A one-dimensional complex A₂B₂ with contact forces

The real line holds two bosons A of mass 1 and charge −1 and two bosons B of mass 2 and charge 4. H = Σpᵢ²/2mᵢ + Σgᵢⱼδ(xᵢ − xⱼ) over six pairs (ħ = 1), with the charges' products g(AA) = 1, g(AB) = −4 and g(BB) = 16. Is A₂B₂ stable, and where is the bottom E of its spectrum?

Decimal bounds are rounded outwards (lower ones down, upper ones up). Percentages come from the printed bounds.

A pair of reduced mass μ has the cusp exp(−κ|x|), with κ = −μg: κ(AA) = −1 × 1/2 = −1/2, κ(AB) = 4 × 2/3 = 8/3 and κ(BB) = −16 × 1 = −16. So AB is bound at −½ × 8/3 × 4 = −16/3.

Hall–Post: the internal kinetic energy is the sum of the pairs' relative ones with weights (mᵢ + mⱼ)/6, and each weight divides that pair's energy. Dropping the AA and BB repulsion leaves E ≥ −4 × (16/3)/(1/2) = −128/3 ≥ −42.6667.

Barta: E is at least the least Hψ/ψ of any positive ψ. The product ψ of the six cusps cancels every δ, and decays in each gap at the rate a = Σκ of the pairs spanning it. With vᵢ = −∂ᵢ ln ψ/mᵢ, the four orderings up to reflection have
ordering | a | v | Hψ/ψ = −Σ½mv²
AABB | 29/6, 32/3, −32/3 | −29/6, −35/6, 32/3, −16/3 | −841/72 − 1225/72 − 1024/9 − 256/9 = −2051/12
ABAB | 29/6, −67/6, −32/3 | −29/6, 8, −1/2, −16/3 | −841/72 − 64 − 1/8 − 256/9 = −417/4
ABBA | 29/6, −67/6, 29/6 | −29/6, 8, −8, 29/6 | −841/72 − 64 − 64 − 841/72 = −5449/36
BAAB | −32/3, −67/6, −32/3 | 16/3, 1/2, −1/2, −16/3 | −256/9 − 1/8 − 1/8 − 256/9 = −2057/36
The least value, in AABB, proves E ≥ −2051/12 ≥ −170.9167. The rate between AB and AB is −67/6, so ψ is not normalizable and is no trial state.

The v need not be a gradient. Squaring ∂ᵢ + mᵢvᵢ proves E ≥ −max Σ½mv² whenever the separation speeds of two neighbours, before and after their exchange, add up to at least −2g: −2 for AA, 8 for AB and −32 for BB. The optimum rounds to this, with v reversed and negated in mirror images.
ordering | v | Σ½mv²
AABB | −2.71, −3.71, 3.21, 0 | 20.8582
ABAB | −4.92, −0.63, 0.45, 2.86 | 20.78095
ABBA | −3.72, 1.87, −1.86, 3.73 | 20.83215
BAAB | −3.21, 0.5, −0.5, 3.21 | 20.8582
In ABAB, for instance, AB has 4.29 + 3.71 = 8 with BAAB, BA has 1.08 + 6.92 = 8 with AABB and AB has 2.41 + 5.59 = 8 with ABBA. Hence E ≥ −20.8582.

For an upper bound, let the rate in a gap depend freely on the two groups that it separates: a = 2.7 for A–AB₂, 2.7 for B–A₂B, 9.4 for A₂–B₂ and 0.01 for AB–AB.
ordering | probability | v | Σ½mv² | contacts Σga
AABB | 0.0005 | −2.7, −6.7, 3.35, 1.35 | 39.14 | 2.7 − 37.6 + 43.2 = 8.3
ABAB | 0.4997 | −2.7, 1.345, −2.69, 1.35 | 10.89 | −10.8 − 0.04 − 10.8 = −21.64
ABBA | 0.2499 | −2.7, 1.345, −1.345, 2.7 | 10.91 | −10.8 + 0.16 − 10.8 = −21.44
BAAB | 0.2499 | −1.35, 2.69, −2.69, 1.35 | 10.88 | −10.8 + 0.01 − 10.8 = −21.59
The unrounded entries give E ≤ −10.6520, and sums of 3, 8 and 24 such functions, with identical particles told apart and then symmetrized, give −10.6664, −10.6665 and −10.6666 (0.80 s).

Against E ≤ −32/3, the energy of separated fragments, relative gaps are 300% for Hall–Post, 1502% for Barta and 95% for the unrounded v, whose bound is −20.8270 (10 ms). Dropping the AA repulsion lowers that to −22.554. Dropping the BB repulsion lowers that to −25.034.

The same bound on the fragments gives thresholds of at least −10.7573 for A + AB₂, −32/3 for AB + AB, at least −9.7979 for B + A₂B and 0 for A₂ + B₂. The upper bound is not below the value for A + AB₂, so stability is left open.